The one-dimensional soft-Coulomb model of Li–H

Four electrons on a continuous line repel by w(r) = 1/√(r² + 1), in atomic units. Fixed nuclei of charges 3 and 1 at x = −2 and 2 attract each with v(x) = −3/√((x + 2)² + 1) − 1/√((x − 2)² + 1). E is the lowest singlet, and E′ the second singlet. Nuclear repulsion is not included.

Bounds, including those on v and orbital energies, are rounded outwards (lower ones down, upper ones up). Gaps come from the printed numbers.

Cutting the line at ±26 with Neumann conditions can only lower E, and v ≥ −0.161 outside. With one, two, three or four electrons out there, their repulsion dropped and the rest bounded as below, the energy is at least −5.310 − 0.161 = −5.471, −4.406 − 2 × 0.161 = −4.728, −2.588 − 3 × 0.161 = −3.071 or −4 × 0.161 = −0.644. So a lower bound for |x| < 26 holds on the whole line, up to −5.471.

At the nuclei, v(−2) = −3 − 1/√17 = −3.243 and v(2) = −3/√17 − 1 = −1.728. Inside the cuts, orbitals 1 to 6 have energies of at least −2.588, −1.684, −1.385, −1.032, −0.756, −0.577. Dropping w gives E ≥ −2 × 2.588 − 2 × 1.684 = −8.544.

A preliminary trial state gives E ≤ −5.64. Bazley's inequality w ≥ P[P(w + c)⁻¹P]⁻¹P − c holds for any projection P and shift c > 0. If P keeps the orbital products with energy under the cutoff −5.64 + 6c, all others stay at or above −5.64, and a finite matrix gives the bound. Projected singly, the pairs in the orbitals (1,1,2,2), even or odd under exchange, would trade means for harmonic means:
pair | number | ⟨w⟩ | 1/⟨1/(w + 0.05)⟩ − 0.05
(1,1) even | 1 | 0.790 | 0.739
(1,2) odd | 3 | 0.558 − 0.075 ≈ 0.483 | 0.428
(1,2) even | 1 | 0.558 + 0.075 ≈ 0.633 | 0.531
(2,2) even | 1 | 0.553 | 0.435
First order is about −8.544 + 0.790 + 3 × 0.483 + 0.633 + 0.553 ≈ −5.119. The cutoff −5.34 keeps 326 singlets and gives −5.671. The best trial state's main configurations in the first eight orbitals have these uncertified weights.
orbitals | energy | in that matrix's lowest state | in the best trial state
(1,1,2,3) | −2 × 2.588 − 1.684 − 1.385 = −8.245 | 0.3690 | 0.3685
(1,1,2,2) | −2 × 2.588 − 2 × 1.684 = −8.544 | 0.3242 | 0.3225
(1,1,2,4) | −2 × 2.588 − 1.684 − 1.032 = −7.892 | 0.1930 | 0.1912
(1,1,3,4) | −2 × 2.588 − 1.385 − 1.032 = −7.593 | 0.0311 | 0.0316
(1,1,2,6) | −2 × 2.588 − 1.684 − 0.577 = −7.437 | 0.0143 | 0.0139
(1,2,2,3) | −2.588 − 2 × 1.684 − 1.385 = −7.341 | 0.0129 | 0.0132
(1,1,3,6) | −2 × 2.588 − 1.385 − 0.577 = −7.138 | 0.0107 | 0.0109
all others | – | 0.0448 | 0.0482

Rayleigh–Ritz with walls at ±26 gives upper bounds, and gaps are relative to w's effect, 2.89.
c | cutoff | Neumann states | lower | upper | gap | time
0.05 | −5.34 | 326 | −5.671 | −5.652 | 0.66% | 0.40 s
0.2 | −4.44 | 1033 | −5.6613 | −5.6539 | 0.26% | 1.5 s
So −5.6613 ≤ E ≤ −5.6539. Removing electrons in turn (the least spin is lowest, by Lieb–Mattis) leaves [Li–H]⁺ in [−5.3099, −5.3065], costing 0.3440 to 0.3548, then [Li–H]²⁺ in [−4.40569, −4.40550], costing 0.90081 to 0.90440, then [Li–H]³⁺ in [−2.58767, −2.58766], costing 1.81783 to 1.81803.

The same method encloses the other state.
state | bound without w (inside the cuts) | main orbitals and weight | lower | upper | minus E
second singlet | −8.245 | (1,1,3,3), 39% | −5.4914 | −5.4837 | [0.1625, 0.1776]

Moving the two nuclei gives:
distance | nuclear repulsion | that plus E | E′ − E
3 | 3w(3) = 0.9487 | [−4.9542, −4.9447] | [0.2114, 0.2359]
3.5 | 3w(3.5) = 0.8242 | [−4.9479, −4.9384] | [0.1835, 0.2071]
4 | 3w(4) = 0.72761 | [−4.9337, −4.9262] | [0.1625, 0.1776]
4.5 | 3w(4.5) = 0.6508 | [−4.926, −4.912] | [0.132, 0.161]
5.5 | 3w(5.5) = 0.5367 | [−4.907, −4.891] | [0.101, 0.132]